Weighted clusters for the spin-1/2 ring-exchange model on the J₁–J₂ honeycomb lattice, J = (1, 0.5), K = 0.3

Spins 1/2 sit on the infinite J₁–J₂ honeycomb lattice. Its 2D cell has two sites (A1, A2), and A2(−1,0) is A2 shifted by (−1,0) cells. Each cell's nine bonds form two symmetry classes:
class 1, J₁ = 1: A1–A2, A1–A2(−1,0), A1–A2(0,−1) (first neighbours, making a connected net)
class 2, J₂ = 0.5: A1–A1(1,0), A1–A1(0,1), A1–A1(1,−1), A2–A2(1,0), A2–A2(0,1), A2–A2(1,−1) (second neighbours, making separate nets)
H = Σ J Sᵢ·Sⱼ + K Σ R counts each bond once, with K = 0.3 and ħ = 1. Each cell has a term R on the rings A1–A1(0,1)–A1(1,0)–A2, A1–A1(0,1)–A2–A1(1,0), A1–A1(1,0)–A1(0,1)–A2, A1–A2(−1,0)–A2(0,−1)–A2, A1–A2(−1,0)–A2–A2(0,−1) and A1–A2(0,−1)–A2(−1,0)–A2. It is the cyclic permutation of the four spins plus its inverse. Bound the ground-state energy per site, e.

Bounds are rounded outwards (lower ones down, upper ones up), and a tiny safety margin can shift even round values. Gaps and percentages come from the printed numbers.

Let c₁, c₂ be the means of ⟨S·S⟩ over each class and r that of ⟨R⟩ over the rings. Then e = 1.5 c₁ + 1.5 c₂ + 0.9 r. One bond has S·S = −3/4, 1/4 at total spin 0, 1, with levels −0.75, 0.25 in class 1; −0.375, 0.125 in class 2. R lies between −2 and 2. Term by term, e ≥ −(3/2) × 0.75 − 3 × 0.375 − 3 × 0.6 = −4.0500.

Any state bounds e from above. These repeat a unit along the given cell vectors, perhaps with commuting or disjoint gates on top, so that interval arithmetic can evaluate them on the infinite lattice.
optimized unit | repeated by | e ≤
eight unentangled spins | (2,−2) (1,1) | −0.45 + 10⁻⁶
one 16-site cluster | (3,−2) (1,2) | −0.8258
one 16-site cluster joined by three 4-site gates | (3,−2) (1,2) | −0.8258

For Anderson's cluster bound, spread one cell's total couplings, 3 for c₁, 3 for c₂ and 1.8 for r, over the matching terms in a cluster, to make an operator W. Averaged over its symmetry copies, ⟨W⟩ = 2e in the ground state, so e ≥ λ/2 for its lowest eigenvalue λ. The weights can be tuned, and other terms added with weights that cancel over equivalent places, since neither changes that average. These are six of 46 clusters tried with tuned weights, each the best trade-off of bound and simplicity in its size range, except V, picked as a weaker contrast:
I, A1 with three of its nine neighbours: A1, A2, A2(−1,0), A2(0,−1)
II, A1 with three of its nine neighbours and three further sites: A1, A2, A2(−1,0), A2(0,−1), A2(1,−1), A2(−1,1), A2(−1,−1)
III, a triangle with eight of its 14 neighbours: A1, A2, A1(1,0), A1(0,1), A1(1,−1), A2(0,−1), A2(1,−1), A2(1,0), A2(−1,0), A1(0,−1), A1(2,−1)
IV, a class-2 triangle with nine of its 15 neighbours: A1, A1(1,0), A1(1,−1), A2, A2(0,−1), A2(1,−1), A1(0,1), A1(0,−1), A1(2,−1), A2(1,0), A2(−1,0), A2(1,−2)
V, a tetrahedron with six of its 15 neighbours and three further sites: A1, A2, A1(1,0), A1(0,1), A1(−1,0), A1(0,−1), A1(2,0), A1(0,2), A1(2,−1), A1(−1,2), A1(−1,−1), A1(3,−1), A1(−1,3)
VI, a square with eight of its 16 neighbours and four further sites: A1, A2, A2(1,−1), A1(1,−1), A1(1,0), A2(0,−1), A1(0,−1), A2(1,0), A1(0,1), A2(−1,0), A1(2,−1), A2(1,−2), A1(2,0), A1(1,1), A2(−1,−1), A2(0,−2)

The table has certified lower bounds on e, with the number of free weights in brackets. The gap is from a row's best bound to the best trial state's energy, relative to 1.0508, that state's depth below the infinite-temperature energy 0.225.
cluster | sites | bonds by class | equal weights | tuned weights | added pair terms | added four-site terms | gap | seconds
I | 4 | 3+3 | −0.8501 | none free | none free | none free | 2.3% | <0.1
II | 7 | 3+9 | −1.4686 | −0.8501 (1) | none free | none free | 2.3% | <0.1
III | 11 | 11+16 | −0.9958 | −0.8450 (15) | −0.8445 (26) | not run | 1.8% | 0.6
IV | 12 | 12+18 | −1.0333 | −0.8445 (2) | −0.8441 (3) | −0.8423 (13) | 1.6% | 0.9
V | 13 | 3+18 | −1.4826 | −0.8501 (3) | −0.8501 (7) | −0.8501 (27) | 2.3% | 2
VI | 16 | 16+28 | −0.9755 | −0.8388 (13) | −0.8368 (27) | not run | 1.0% | 41
On VI, tuned weights close 91% of the gap from −0.9755 and added pair terms 1.3%. The 12 sites of IV beat the 13 of V by 0.0078.

Number the sites of I from 1 to 4. Equal weights put 1 for c₁ on 1–2, 1–3, 1–4; 1 for c₂ on 2–3, 2–4, 3–4; 0.6 for r on 1–3–2–4, 1–3–4–2, 1–4–3–2. For total Sᶻ = 0, 1, 2, W's lowest levels are −1.7000, −1.7000, 5.1000. Interval Cholesky factorization proves W ≥ −1.7001, so e ≥ −0.8501.

The best lower bound is the table's entry for VI with added pair terms, whose certificate isn't printed. So −0.8368 ≤ e ≤ −0.8258, which is 0.3758 to 0.3868 below the unentangled state's −0.45. Diagonalizing 16 sites with periods (3,−2) (1,2) gives an uncertified −0.8339.
uncertified mean | optimum of cluster VI | best trial state | difference × coefficient in e
c₁ | −0.1825 | −0.2401 | −0.0864
c₂ | −0.0266 | −0.0062 | 0.0306
r | −0.5812 | −0.5070 | 0.0668
The last column adds up to 0.0110, which is cluster VI's gap.

Retuning cluster IV, without added terms, at other values of K gives these bounds, beside its uncertified means:
K | e ≥ | c₁ | c₂ | r
−0.3 | −1.0501 | 0.25 | 0.25 | 2.00
−0.1 | −0.4434 | −0.19 | −0.13 | −0.12
0.1 | −0.5871 | −0.20 | −0.13 | −0.33
0.5 | −1.2237 | −0.11 | −0.08 | −0.63
0.7 | −1.6037 | −0.11 | −0.08 | −0.63
1.1 | −2.3645 | −0.11 | −0.07 | −0.63
Used as a trial state at another K, the original ground state has energy e + (3r)(K − 0.3), which can't be below that row's bound. Since e ≤ −0.8258, K = 1.1 gives r ≥ (−2.3645 + 0.8258)/2.4 ≥ −0.642 and K = 0.1 gives r ≤ (−0.5871 + 0.8258)/(−0.6) ≤ −0.397.